Stretching zero-point energy of FPBr

Consider the 2 bonds of FPBr, leaving out all other motion: 1 is P–F (1.600 Å, a = 1.97 Å⁻¹); 2 is P–Br (2.225 Å, a = 1.44 Å⁻¹). With Δrᵢ a bond's extension and aᵢ its Morse parameter, let xᵢ = aᵢΔrᵢ ∈ ℝ, pᵢ = −i∂/∂xᵢ and yᵢ = 1 − exp(−xᵢ). Wilson's kinetic matrix and B3LYP/def2-TZVPP force constants, rounded and without couplings under 0.4%, give symmetric matrices g and f. In cm⁻¹, H = p·gp + y·fy, with

p·gp = 5.56p₁² + 1.57p₂² − 0.6p₁p₂,
y·fy = 30500y₁² + 25100y₂² + 5700y₁y₂.

Bound its lowest eigenvalue E. All claims are about this model, not about experiment.

Bounds, including any figure marked "at least" or "at most", are rounded outwards (lower ones down, upper ones up); within lower bounds, ε and d·η/2 are rounded up, and the bonds' energies down, while the full N is shrunk slightly. The percentages below come from the printed numbers.

Uncoupled, each bond would be a Morse oscillator with energy √(gᵢᵢfᵢᵢ) − gᵢᵢ/4, in all 410.411 + 198.119 = 608.530. Since |2gᵢⱼpᵢpⱼ| ≤ ε(gᵢᵢpᵢ² + gⱼⱼpⱼ²) for ε = |gᵢⱼ|/√(gᵢᵢgⱼⱼ), and likewise for f, paying for the cross terms leaves the shares (0.898, 0.898) of the gᵢᵢ and (0.896, 0.896) of the fᵢᵢ. So E ≥ 368.13 + 177.71 = 545.84, and with one quantum in bond 2 the next level is at least 899.15.

Completing a square with any vector field F(x) gives p·gp ≥ div F − F·g⁻¹F. Take F = N(y − η) for a matrix N with diagonal d, so that div F = Σdᵢ(1 − yᵢ), and put η = f⁻¹d/2. What remains is a quadratic form, and

E ≥ tr N − d·η/2 whenever f − Nᵀg⁻¹N ⪰ 0.

For N = diag(409.4, 197.2) that matrix has the pivots 40.6, 19.4, and E ≥ 606.6 − 1.63. The choice N = √(gf) makes the matrix vanish. Its trace is half the sum of the harmonic frequencies 394.2, 820.8, which before their rounding is at least 607.5044. It has d = (410.89, 196.61) and η = (0.00644, 0.00319), whose unrounded values give d·η/2 ≤ 1.6359. A rounded version that passes the test exactly is N = [410.88, 13.69; −7.7, 196.61], which gives 605.854.

From above, take the product of exp(−bᵢ(1 − mᵢ)xᵢ + bᵢyᵢ), with b = (74.06, 126.4) and means ⟨y⟩ = m = (0.00645, 0.00322). Its energy is 303.46 (kinetic) + 303.55 (variances) + 1.65 (m·fm). Ritz's method multiplies it by polynomials in y. Each distance below is to the best opposite bound, 605.873313 or 605.873349, relative to the anharmonic correction 1.6359.

method | bound | distance | time
N diagonal | ≥ 604.97 | 55% | 20 ms
N full (4 entries) | ≥ 605.8685 | 0.30% | 2 ms
degree 0 (1 function) | ≤ 608.7 | 173% | 10 ms
degree 2 (6 functions) | ≤ 605.899 | 1.6% | 10 ms
degree 4 (15 functions) | ≤ 605.87366 | 0.021% | 10 ms
degree 6 (28 functions) | ≤ 605.873349 | 0.0022% | 20 ms

Temple's inequality, with the variance 0.01025 at degree 6 and the next level's bound 899.15, gives E ≥ 605.873313. That beats the full N. So 605.873313 ≤ E ≤ 605.873349 for FPBr, and the uncoupled value is too high by at least 2.6.

Relative to the diagonal, bonds 1 and 2 are coupled by −0.102 in g and 0.103 in f, and their y's have correlation −0.096 in the Ritz state. Ignoring it costs at most 0.91 from below (N diagonal) and at most 2.9 from above (a product).

Gaps and ratios use the printed bounds unless stated. Intermediate decimals and uncertified values are each rounded from full precision. The final lower bound is from Temple's inequality. The rounded N that is printed proves less.